Density-matrix bounds for FPN as N–P–F bends, (5e, 4o)

The model geometry is Cs, with these bond lengths in Å: P–N 1.57; P–F 1.61. Angle: F–P–N 108°. From there the angle N–P–F is set to θ = 90°, 105°, 120°, 135°, 150°, 165° and 180°. At each point H is the Coulomb Hamiltonian of 5 electrons in the 4 natural orbitals of a ²A′ CASSCF/cc-pVDZ solution, with 13 inner orbitals (11 a′, 2 a″) kept full. This finite model is defined by its integrals in double precision, and its lower bounds say nothing about the continuum.

Orbitals at 105° (Cs labels; main atomic weights):
1 (a′): σ*(P–N); P 3s 41%, P 3p 27%
2 (a″): π(P–N); N 2p 56%, P 3p 40%
3 (a′): N 2p
4 (a″): π*(P–N); P 3p 54%, N 2p 43%

E(θ) is H's lowest doublet eigenvalue, in millihartree (mEh) from −494.570 hartree. The correlation energy will mean its depth below Φ, the high-spin determinant of these orbitals with most weight in that state. How do the lower bounds hold up along this path, and what do they prove about its shape?

Energy bounds are rounded outwards (lower ones down, upper ones up). The gaps and percentages that follow come from the printed numbers, and are rounded up where marked ≤.

⟨H⟩ is linear in the one- and two-electron density matrices (the moments), so its minimum under conditions that every state obeys is a lower bound, here certified in interval arithmetic. The minimizing moments are called the optimum. With annihilators a, occupations n = a†a and their total N, ⟨B†B⟩ ≥ 0 for any linear combination B of monomials aa (D), a†a† (Q) or a†a (G). For aaa (T1) or a†aa (T2), the three-electron terms cancel in ⟨B†B + BB†⟩ ≥ 0. With S_z = S = 1/2, the sum rules are ⟨X(N↑ − 3)⟩ = ⟨X(N↓ − 2)⟩ = ⟨XS₊⟩ = 0 for X = 1 or a†a.

Full CI gives the trial state Ψ (²A′), which is numerically exact, so the gaps below are the lower bounds' own slack.
θ | natural occupations | weight of Φ | correlation energy | E ≤
90° | 1.99 1.86 1.00 0.14 | 0.92 | 42.9 | −32.426
105° | 1.99 1.88 1.00 0.13 | 0.93 | 41.7 | −41.993
120° | 1.99 1.89 1.01 0.12 | 0.93 | 42.9 | −33.749
135° | 1.98 1.89 1.01 0.11 | 0.93 | 47.3 | −13.623
150° | 1.96 1.89 1.03 0.12 | 0.93 | 55.1 | 12.501
165° | 1.96 1.88 1.03 0.13 | 0.92 | 59.6 | 36.701
180° | 1.96 1.87 1.03 0.14 | 0.91 | 59.6 | 49.080

Lower bounds, with each gap as a share of the correlation energy:
θ | DQ | DQG | DQG+T1 | DQG+T1+T2
90° | −36.53 (9.6%) | −32.428 (≤ 0.0047%) | −32.427 (≤ 0.0024%) | −32.427 (≤ 0.0024%)
105° | −58.57 (40%) | −42.037 (0.11%) | −41.994 (≤ 0.0024%) | −41.994 (≤ 0.0024%)
120° | −69.9 (84%) | −34.070 (0.75%) | −33.750 (≤ 0.0024%) | −33.750 (≤ 0.0024%)
135° | −69.9 (119%) | −14.653 (2.2%) | −13.624 (≤ 0.0022%) | −13.624 (≤ 0.0022%)
150° | −58.9 (130%) | 10.27 (4.0%) | 12.500 (≤ 0.0019%) | 12.500 (≤ 0.0019%)
165° | −33.3 (117%) | 34.40 (3.9%) | 36.700 (≤ 0.0017%) | 36.700 (≤ 0.0017%)
180° | −14.6 (107%) | 47.279 (3.0%) | 49.079 (≤ 0.0017%) | 49.079 (≤ 0.0017%)
mean seconds | 0.01 | 0.03 | 0.04 | 0.09

Next is the DQG optimum, uncertified. An eigenvalue is the least value of a condition's mean square over B with coefficients of norm 1 (– if above −10⁻⁵). Points where its gap is at most 0.002 mEh are left out.
θ | DQG gap | largest difference from Ψ's occupations | T1 eigenvalue | T2 eigenvalue | gap closed by T1
105° | 0.044 | 0.0004 | −0.00045 | −0.00049 | 98%
120° | 0.321 | 0.0019 | −0.0016 | −0.0017 | 99.7%
135° | 1.030 | 0.0049 | −0.0035 | −0.0038 | 99.9%
150° | 2.231 | 0.011 | −0.0064 | −0.0070 | 99.96%
165° | 2.301 | 0.010 | −0.0070 | −0.0073 | 99.96%
180° | 1.801 | 0.0072 | −0.0056 | −0.0063 | 99.9%

At 105°, Ψ has the leading weights |2210⟩ 0.929, |2012⟩ 0.054, |2111⟩ 0.012 (digits are occupations of that point's natural orbitals, in order). The DQG optimum violates T1, for example on orbitals 2 [π(P–N)], 3 [N 2p] and 4 [π*(P–N)]. Take B₁ = a₄↓a₄↑a₃↓, B₂ = a₃↓a₂↓a₂↑ and B₃ = a₄↓a₃↓a₂↑ (braces are anticommutators).
rounded mean of | Ψ | DQG
{B₁†, B₁} = n₃↓n₄↑n₄↓ + (1−n₃↓)(1−n₄↑)(1−n₄↓) = 1 − n₃↓ − n₄↑ − n₄↓ + n₃↓n₄↑ + n₃↓n₄↓ + n₄↑n₄↓ | 0.92915 | 0.92921
{B₂†, B₂} = n₂↑n₂↓n₃↓ + (1−n₂↑)(1−n₂↓)(1−n₃↓) | 0.05403 | 0.05398
{B₃†, B₃} = n₂↑n₃↓n₄↓ + (1−n₂↑)(1−n₃↓)(1−n₄↓) | 0.00245 | 0.00245
{B₁†, B₂} = [n₃↓ + (1−n₃↓)]a†₄↑a†₄↓a₂↓a₂↑ = a†₄↑a†₄↓a₂↓a₂↑ | −0.22401 | −0.22407
{B₁†, B₃} = −[n₃↓n₄↓ − (1−n₃↓)(1−n₄↓)]a†₄↑a₂↑ = (1 − n₃↓ − n₄↓)a†₄↑a₂↑ | 0.04317 | 0.04301
{B₂†, B₃} = −[n₂↑n₃↓ − (1−n₂↑)(1−n₃↓)]a†₂↓a₄↓ = (1 − n₂↑ − n₃↓)a†₂↓a₄↓ | −0.01032 | −0.01006
For B = 4B₁ + 15B₂ − 7B₃, the last column gives ⟨B†B + BB†⟩ = 16×0.92921 + 225×0.05398 + 49×0.00245 − 120×0.22407 − 56×0.04301 + 210×0.01006 = −0.05145, against 0.01168 in Ψ. Alone, this 3×3 block gives E ≥ −42.019, closing 41% of the gap.

At 165°, where the DQG gap is largest in mEh, Ψ has the leading weights |2210⟩ 0.917, |2012⟩ 0.041, |1121⟩ 0.031. The DQG optimum violates T1, for example on orbitals 1 [mixed], 2 [π(P–N)], 3 [σ*(P–N, P–F)] and 4 [π*(P–N)]. Take B₁ = a₂↓a₂↑a₁↓ and B₂ = a₄↓a₃↓a₂↑.
rounded mean of | Ψ | DQG
{B₁†, B₁} = n₁↓n₂↑n₂↓ + (1−n₁↓)(1−n₂↑)(1−n₂↓) = 1 − n₁↓ − n₂↑ − n₂↓ + n₁↓n₂↑ + n₁↓n₂↓ + n₂↑n₂↓ | 0.9175 | 0.9126
{B₂†, B₂} = n₂↑n₃↓n₄↓ + (1−n₂↑)(1−n₃↓)(1−n₄↓) | 0.0079 | 0.0065
{B₁†, B₂} = −[n₂↑ + (1−n₂↑)]a†₁↓a†₂↓a₄↓a₃↓ = −a†₁↓a†₂↓a₄↓a₃↓ | −0.0779 | −0.0919
In the last column the cross term's size exceeds the Cauchy–Schwarz limit √(0.9126×0.0065) = 0.0770. For B = B₁ + 8B₂, ⟨B†B + BB†⟩ = 0.9126 + 64×0.0065 − 16×0.0919 = −0.1418, against 0.1767 in Ψ. Alone, this 2×2 block gives E ≥ 34.48, closing 3.5% of the gap.

At 180°, Ψ has the leading weights |2210⟩ 0.913, |2012⟩ 0.044, |1121⟩ 0.027. The DQG optimum violates T1, for example on orbitals 1 [mixed], 2 [π(P–N)], 3 [σ*(P–N, P–F)] and 4 [π*(P–N)]. Take B₁ = a₂↓a₂↑a₁↓, B₂ = a₄↑a₃↓a₂↓ and B₃ = a₄↓a₃↓a₂↑.
rounded mean of | Ψ | DQG
{B₁†, B₁} = n₁↓n₂↑n₂↓ + (1−n₁↓)(1−n₂↑)(1−n₂↓) = 1 − n₁↓ − n₂↑ − n₂↓ + n₁↓n₂↑ + n₁↓n₂↓ + n₂↑n₂↓ | 0.9139 | 0.9110
{B₂†, B₂} = n₂↓n₃↓n₄↑ + (1−n₂↓)(1−n₃↓)(1−n₄↑) | 0.0188 | 0.0222
{B₃†, B₃} = n₂↑n₃↓n₄↓ + (1−n₂↑)(1−n₃↓)(1−n₄↓) | 0.0076 | 0.0068
{B₁†, B₂} = [n₂↓ + (1−n₂↓)]a†₁↓a†₂↑a₄↑a₃↓ = a†₁↓a†₂↑a₄↑a₃↓ | 0.1281 | 0.1435
{B₁†, B₃} = −[n₂↑ + (1−n₂↑)]a†₁↓a†₂↓a₄↓a₃↓ = −a†₁↓a†₂↓a₄↓a₃↓ | −0.0710 | −0.0853
{B₂†, B₃} = [n₃↓ + (1−n₃↓)]a†₂↓a†₄↑a₄↓a₂↑ = a†₂↓a†₄↑a₄↓a₂↑ | −0.0086 | −0.0098
For B = B₁ − 4B₂ + 4B₃, the last column gives ⟨B†B + BB†⟩ = 0.9110 + 16×0.0222 + 16×0.0068 − 8×0.1435 − 8×0.0853 + 32×0.0098 = −0.1418, against 0.0187 in Ψ. Alone, this 3×3 block gives E ≥ 48.217, closing 52% of the gap.

One point's lower bound and another's upper bound enclose E(180°) − E(105°), which the trial energies put at 91.073.
conditions | at least | at most | width over that
DQG | 47.279 − (−41.993) = 89.272 | 49.080 − (−42.037) = 91.117 | 2.0%
DQG+T1 | 49.079 − (−41.993) = 91.072 | 49.080 − (−41.994) = 91.074 | 0.0022%
DQG+T1+T2 | 49.079 − (−41.993) = 91.072 | 49.080 − (−41.994) = 91.074 | 0.0022%
DQG proves that 105° is the lowest of these points in this orbital space, whereas DQ cannot rule out 120°, 135° or 150°.